Low levels of the Deutsch potential in six dimensions, bounded by tangent power laws

In the continuum in six dimensions, H = −½∇² + V(r) in atomic units, with V(r) = −(1 − e^(−2r))/r. A level (n,ℓ) has n radial nodes and angular momentum ℓ. Bound (0,0), (0,1), (1,0), (2,1) and (3,0), with errors relative to each level's binding energy.

Bounds are rounded outwards (lower ones down, upper ones up). Errors and gaps come from the printed numbers.

Here V′ = 1/r² − (1 + 2r)e^(−2r)/r² is positive, and V″ = 2(1 + 2r + 2r²)e^(−2r)/r³ − 2/r³. If V is a convex function of h(r), each tangent c + a h lies below V and bounds every level from below, by min–max. Concavity gives upper bounds. Any contact radius t is valid. The tables round the best t, and give the tangent's a and c, the level in the potential a h, and the bound that results. Errors are measured from the middle of the node count's intervals, in the last table.

For h = −1/r, rV″ + 2V′ = 4e^(−2r) is positive, so V is convex in h. Then a = 1 + (−1 − 2t)e^(−2t) and c = −2e^(−2t). The Coulomb levels give E ≥ c − 0.5a²/N², with N = n + ℓ + 2.5. This is best where t³V′ = t − t(1 + 2t)e^(−2t) equals N².
level | N | t | a | c | level of a h | lower | error
(0,0) | 2.5 | 6.3 | 0.999954 | −0.000007 | −0.079993 | −0.08000 | 0.36%
(0,1) | 3.5 | 12.2 | 1.000000 | −5×10⁻¹¹ | −0.04081633 | −0.0408164 | 0.0055%
(1,0) | 3.5 | 12.2 | 1.0000 | −5×10⁻¹¹ | −0.040816 | −0.04082 | 0.33%
(2,1) | 5.5 | 30 | 1.0000000 | −2×10⁻²⁶ | −0.016528926 | −0.01652893 | 0.0060%
(3,0) | 5.5 | 30 | 1.00000 | −2×10⁻²⁶ | −0.0165289 | −0.016529 | 0.22%

For h = r², rV″ − V′ = (3/r² + 6/r + 4)e^(−2r) − 3/r² is negative, so V is concave in h. Then a = 0.5/t³ − 0.5(1 + 2t)e^(−2t)/t³ and c = (1.5/t + 1)e^(−2t) − 1.5/t. The oscillator gives E ≤ c + M√(0.5a), with M = 4n + 2ℓ + 6. This is best where t³V′ = t − t(1 + 2t)e^(−2t) equals 0.25M².
level | M | t | a | c | level of a h | upper | error
(0,0) | 6 | 9 | 0.00068587 | −0.16667 | 0.11111 | −0.0555 | 30%
(0,1) | 8 | 16 | 0.00012207 | −0.09375 | 0.06250 | −0.0312 | 24%
(1,0) | 10 | 25 | 0.00003200 | −0.06000 | 0.04000 | −0.0199 | 51%
(2,1) | 16 | 64 | 1.90735×10⁻⁶ | −0.02344 | 0.01563 | −0.0078 | 53%
(3,0) | 18 | 81 | 9.408×10⁻⁷ | −0.01852 | 0.01235 | −0.0061 | 63%

For h = r, V″ = 2(1 + 2r + 2r²)e^(−2r)/r³ − 2/r³ is negative, so V is concave in h. Then a = 1/t² − (1 + 2t)e^(−2t)/t² and c = (2/t + 2)e^(−2t) − 2/t. By scaling, E ≤ c + 0.5ε(2a)^(2/3), where ε is a node-count bound for −∇² + r.
level | ε | t | a | c | level of a h | upper | error
(0,0) | 3.8176 | 8.2 | 0.014872 | −0.24390 | 0.18324 | −0.0606 | 24%
(0,1) | 4.6582 | 15 | 0.004444 | −0.13333 | 0.09994 | −0.0333 | 18%
(1,0) | 5.263 | 22 | 0.002066 | −0.09091 | 0.06776 | −0.0231 | 43%
(2,1) | 7.1899 | 55 | 0.0003306 | −0.03636 | 0.02728 | −0.0090 | 46%
(3,0) | 7.7098 | 68 | 0.0002163 | −0.02941 | 0.02205 | −0.0073 | 56%

A validated node count gives the true levels. They are shown with the gap between the best bounds above and the uncertified mean radius:
level | E between | envelope gap | ⟨r⟩
(0,0) | −0.079711 and −0.079710 | 24% | 7.54
(0,1) | −0.04081417 and −0.04081415 | 18% | 14.0
(1,0) | −0.040688 and −0.040687 | 44% | 16.6
(2,1) | −0.01652795 and −0.01652794 | 46% | 41.0
(3,0) | −0.0164922 and −0.0164921 | 56% | 43.6

Of the four steps between these levels in order of energy, the envelopes prove (0,0) < (0,1) and (1,0) < (2,1).

Where the rounded working above lands on a short decimal, the bound is taken one unit further out, to allow for the digits not shown.